The least central charge that holds a charge −1/4 of mass 8 beside an electron, in an S state

In continuous space, with ħ = 1, take particle 1 of mass 1 and charge −1, particle 2 of mass 8 and charge −1/4, and a fixed centre of charge Z:
H = p₁²/2 + p₂²/16 − Z/r₁ − 0.25Z/r₂ + 0.25/r₁₂,
with r₁ and r₂ measured from the centre. The sector with L = 0 and even parity has a level below the 1s energy of particle 1 and the centre exactly when Z exceeds a critical value Z*. Enclose Z*.

Bounds are rounded outwards (lower ones down, upper ones up). Gaps come from the printed numbers, as does the percentage, which is rounded down.

Scaling. In the Bohr units of particle 1 and the centre, with λ = 1/Z, binding means that M(λ) = p₁²/2 + 0.125p₂²/2 − 1/r₁ − 0.25/r₂ + 0.25λ/r₁₂ + ½ has a negative level. M rises with λ, so one trial function bounds λ* = 1/Z* from below. An upper bound needs a proof that M ≥ 0.

Counting levels. With Π the projector on particle 1's 1s state, Cauchy–Schwarz gives 1/r₁₂ ≥ Π/d(r₂), where d(r) = r + 1/r − (1/r + ½)exp(−2r) is the mean of r₁₂ in that state. Outside Π, M is then at least ½ − ⅛ − 0.25 = 0.125. So M has no more negative levels than p²/16 + v in the s wave, with v = (1/4)(λ/d − 1/r). At λ = 1, v is −0.34, −0.11, −0.024, −0.0037, −4.8e-4 and −6.1e-5 at r = 0.5, 1, 2, 4, 8 and 16. By Sturm's theorem, the nodes of the zero-energy solution in a step potential below v bound the number of levels:
λ | nodes at r | levels, at most
1 | 1.2 | 1
1.02 | 1.2 | 1
1.725 | none | 0
The projection alone thus gives λ* ≤ 1.725.

Temple's bound for a coupling. M = M(1) has at most one negative direction, so any ψ with ⟨M⟩ < 0 gives M ≥ −|Mψ⟩⟨Mψ|/|⟨M⟩|. Cauchy–Schwarz bounds |Mψ⟩⟨Mψ| by K × 0.25/r₁₂, with K = ⟨Mψ|4r₁₂|Mψ⟩. Hence λ* ≤ 1 + K/|⟨M⟩|, while any ψ gives λ* ≥ 1 − ⟨M⟩/⟨0.25/r₁₂⟩. The two sides are optimized separately and evaluated in interval arithmetic, among
ψ = P(Ω) exp(−r₁ − 1.4r₂) + P(Ω − 1) exp(−1.2r₁ − 3.4r₂),
where each P(n) is any polynomial of degree n in r₁, r₂, r₁₂ (absent for n < 0).
Ω | terms | λ* ≥ | λ* ≤ | gap/(λ* − 1) | seconds
0 | 1 | 1.25 | 4.36 | 7.3 | 0.01
1 | 5 | 1.38 | 2.06 | 1.6 | 0.01
2 | 14 | 1.425 | 1.504 | 0.18 | 0.02
3 | 30 | 1.427 | 1.439 | 0.028 | 0.05
4 | 55 | 1.4281 | 1.4293 | 0.0028 | 0.2
5 | 91 | 1.42815 | 1.42833 | 4.2e-4 | 0.6
6 | 140 | 1.428153 | 1.428228 | 1.8e-4 | 2
7 | 204 | 1.428154 | 1.428185 | 7.2e-5 | 4
8 | 285 | 1.428154 | 1.428170 | 3.7e-5 | 8
9 | 385 | 1.4281545 | 1.4281625 | 1.9e-5 | 20
At Ω = 3, for example, the upper bound's function has ⟨M⟩ ≈ −0.0629 and K ≈ 0.0276. Gaps are divided by λ* − 1 ≈ 0.428. The best bounds give 0.7002004 ≤ Z* ≤ 0.7002044.

What mattered at Ω = 7:
restriction | terms | λ* ≥ | λ* ≤ | gap/(λ* − 1)
no r₁₂ in P | 64 | 1.39 | 1.93 | 1.3
only even powers of r₁₂ | 120 | 1.426 | 1.511 | 0.20
P linear in r₁₂ | 113 | 1.4279 | 1.4336 | 0.013
without exp(−1.2r₁ − 3.4r₂) | 120 | 1.42815 | 1.42831 | 3.7e-4

What follows. Binding survives a net Coulomb repulsion at long range, down to a central charge at least 29.97% below 1. In the last four rungs the best trial function at its threshold has ⟨r₁₂⟩ = 2.37, 2.37, 2.37 and 2.37 (uncertified), and in the last ⟨1/r₁₂⟩ = 0.581. For Z between Z* and 1, and at 1 itself, the sector has exactly one bound level.